Random isotopes in a harmonic breathing kagome lattice: the zero-point energy

Atoms of mass 1 on the infinite breathing kagome lattice (up and down triangles share corners) have one displacement x each. A site has 2 up bonds and 2 down bonds. A bond costs ½K(x_i − x_j)², with K = 1 (up) and 2 (down). Independently, with probability 3/4, each atom has its mass multiplied by 4.
Bound the quantum ground-state energy per atom, e, with ħ = 1.

Bounds and ranges, including those in percent, are rounded outwards (lower ends down, upper ends up). Gaps and other percentages come from the printed bounds.

Let ξ = 1 or 1/4 be the factor on an atom's inverse mass, so that ξ_k = ⟨ξᵏ⟩ = 7/16, 19/64, 67/256, 259/1024, 1027/4096. With D the force-constant matrix in mass-weighted coordinates, e = ½ tr √D per atom. This is 1.15934 to 1.15938 if every ξ = 1, and 0.57967 to 0.57969 if every ξ = 1/4. It is jointly concave in the ξ's and, as a trace norm, jointly convex in their square roots. By Jensen's inequality, the uniform crystal with ξ = 7/16 gives e ≤ 0.7669, and that with ξ = 25/64 = ⟨√ξ⟩² gives e ≥ 0.7245. The latter is also the energy of two pure domains, up to rounding.

At most μ₀ = 1 mode per atom can have ω > 0. The moments μ_k = tr Dᵏ per atom are sums over closed walks on the atoms. Staying has the weight 6/m, and stepping along a bond −K/m. Using one atom j times brings a factor ξ_j:
μ₁ = 6ξ₁ = 21/8
μ₂ = 36ξ₂ + 10ξ₁² = 1613/128
μ₃ = 216ξ₃ + 180ξ₁ξ₂ − 18ξ₁³ = 160569/2048
μ₄ = 1296ξ₄ + 1440ξ₁ξ₃ + 754ξ₂² − 300ξ₁²ξ₂ = 2220385/4096
μ₅ = 7776ξ₅ + 10800ξ₁ξ₄ + 11820ξ₂ξ₃ − 1260ξ₁²ξ₃ − 1590ξ₁ξ₂² − 240ξ₁³ξ₂ ≈ 3932.781

Now 2e sums ω over the modes, and μ_k sums ω²ᵏ. By Hölder's inequality, e ≤ ½√(μ₀μ₁) ≤ 0.8101 and e ≥ ½√(μ₁³/μ₂) ≥ 0.5990. Polynomials that are nonnegative for ω ≥ 0 and have no odd power beyond ω, summed over the modes, do better:
(ω − 1)²(ω − 2.5)²(ω² + 7ω + 14.75) = ω⁶ − 17ω⁴ + 138.1875ω² − 214.375ω + 92.1875 ≥ 0, so 428.75e ≤ 92.1875μ₀ + 138.1875μ₁ − 17μ₂ + μ₃, or e ≤ 0.7443.
ω(ω − 1.5)²(ω − 2.5)²(316ω³ + 2528ω² + 7201ω + 7680) = 316ω⁸ − 5597ω⁶ + 36387.25ω⁴ − 129135.9375ω² + 108000ω ≥ 0, so 216000e ≥ 129135.9375μ₁ − 36387.25μ₂ + 5597μ₃ − 316μ₄, or e ≥ 0.6850.

Such polynomials with n double roots need the moments up to μ_2n, and the best roots are Gauss nodes. The moments are exact, from an expansion in the fluctuations of ξ with the listed number of terms.
n | μ_2n/μ_(2n−1) | terms | e ≥ | e ≤ | gap/upper bound | seconds from n − 1 to n
2 | 6.91 | 172 | 0.692 | 0.743 | 6.9% | 0.003
3 | 7.46 | 926 | 0.7084 | 0.7338 | 3.5% | 0.006
4 | 7.73 | 4646 | 0.7181 | 0.7295 | 1.6% | 0.01
5 | 7.92 | 22726 | 0.7228 | 0.7286 | 0.80% | 0.07
6 | 8.07 | 108972 | 0.7239 | 0.7281 | 0.58% | 0.3
8 | 8.25 | 2363324 | 0.72554 | 0.72747 | 0.27% | 10
In all, 0.72554 ≤ e ≤ 0.72747.

The random mixture lies 0.1% to 0.4% above two pure domains, so zero-point motion strictly favours demixing. At other probabilities, with n = 7 or the domains for the lower bound:
probability | μ₁ | μ₂ | e ≥ | e ≤ | excess over domains
0.1 | 5.55 | 41.18125 | 1.10166 | 1.10301 | 0.02% to 0.15%
0.25 | 4.875 | 34.164 | 1.01565 | 1.01750 | 0.1% to 0.4%
0.5 | 3.75 | 23.03125 | 0.87096 | 0.87342 | 0.1% to 0.5%
0.9 | 1.95 | 6.68125 | 0.63763 (domains) | 0.63943 | at most 0.29%